7 repelling beads joined by 9 springs

Classical beads a to g move in a plane. Each of the springs ab, af, bc, bg, cd, ce, cf, de, ef has the energy r²/2, and each of the 21 pairs of beads adds 1/r, r being their distance. Springs can cross. Enclose the lowest energy E₀.

Bounds are rounded outwards (lower ones down, upper ones up), the best c down, and energies in other dimensions up. Gaps come from the printed bounds.

For any w > 0, 1/r ≥ m(w) − wr²/2 with m = (3/2)w^(1/3), and equality at w = 1/r³. Giving each pair a weight w leaves Σ m(w) plus a quadratic form in the positions, with the matrix Ω = L − L(w), where L is the springs' graph Laplacian and L(w) that of the weights. So Ω ⪰ 0 proves E₀ ≥ Σ m(w).

Equal weights. The degrees are 2, 3, 4, 2, 3, 3, 1, and det(λ − L) = λ(λ⁶ − 18λ⁵ + 127λ⁴ − 444λ³ + 796λ² − 674λ + 203). Its lowest nonzero root, 0.64915, must cover the eigenvalue 7w of L(w), so w = 0.09273 (rounded down) and E₀ ≥ 14.25.

Paths. There are 9, 8, 4 pairs at graph distances D = 1, 2, 3. Try w = c/D³. By Cauchy–Schwarz a pair's r² is at most D times the sum of r² along a shortest path, so it loads each spring there by c/D², shared equally among such paths. The eight heaviest loads, divided by c, are
bc: 1 + 4/4 + (17/6)/9 = 2.3148
bg: 1 + 2/4 + 3/9 = 1.8333
af: 1 + 2/4 + (7/6)/9 = 1.6296
ab: 1 + 2/4 + (5/6)/9 = 1.5926
cd: 1 + (3/2)/4 + (5/3)/9 = 1.5602
cf: 1 + (3/2)/4 + (5/6)/9 = 1.4676
ef: 1 + (3/2)/4 + (1/3)/9 = 1.412
ce: 1 + 1/4 + 1/9 = 1.3611
Loads up to 1 keep Ω ⪰ 0, so c ≈ 0.4320. The unrounded c gives m ≈ 1.1339, 0.5670, 0.3780 and E₀ ≥ 16.25. Testing Ω directly allows c = 0.5768, for 17.89.

Free weights. E is convex in the Gram matrix of the beads, so its minimum in 6 dimensions is easy to find, and its unrounded distances give the best w, here rounded down.
pairs | D | r | w | m
ab | 1 | 1.200 | 0.578 | 1.24949
af | 1 | 1.197 | 0.582 | 1.25237
bc | 1 | 1.449 | 0.328 | 1.03447
bg | 1 | 1.236 | 0.529 | 1.21314
cd | 1 | 1.196 | 0.584 | 1.25380
ce | 1 | 1.059 | 0.842 | 1.41643
cf | 1 | 1.117 | 0.716 | 1.34193
de | 1 | 1.036 | 0.9 | 1.44823
ef | 1 | 1.131 | 0.691 | 1.32612
ac | 2 | 1.720 | 0.196 | 0.87132
ae | 2 | 2.260 | 0.0866 | 0.66364
ag | 2 | 2.209 | 0.0927 | 0.67887
bd | 2 | 2.587 | 0.0577 | 0.57963
be | 2 | 2.424 | 0.0702 | 0.61878
bf | 2 | 1.788 | 0.175 | 0.83902
cg | 2 | 2.591 | 0.0574 | 0.57862
df | 2 | 1.971 | 0.13 | 0.75987
ad | 3 | 2.876 | 0.042 | 0.52140
dg | 3 | 3.608 | 0.0212 | 0.41515
eg | 3 | 3.620 | 0.021 | 0.41384
fg | 3 | 3.016 | 0.0364 | 0.49712
Ω has the diagonal 0.423, 1.262, 1.277, 0.265, 0.389, 0.67, 0.242, and exact elimination finds only the positive pivots 0.423, 0.841, 0.916, 0.09, 0.007, 0.0007. So E₀ ≥ 18.9732. Weights of 14 digits (<0.01 s) give 18.980516, and with the best of 150 descents in 2D,
18.980516 ≤ E₀ ≤ 18.980517.

Relative to the upper bound, the gap is 25% with equal weights, 14% with paths, 5.7% with the best c and under 0.0001% with free weights. The relaxed optimum spans 2 dimensions (numerically), with Σx² = 10.6, 3.06 along its principal axes. In 1D the best found is 21.400.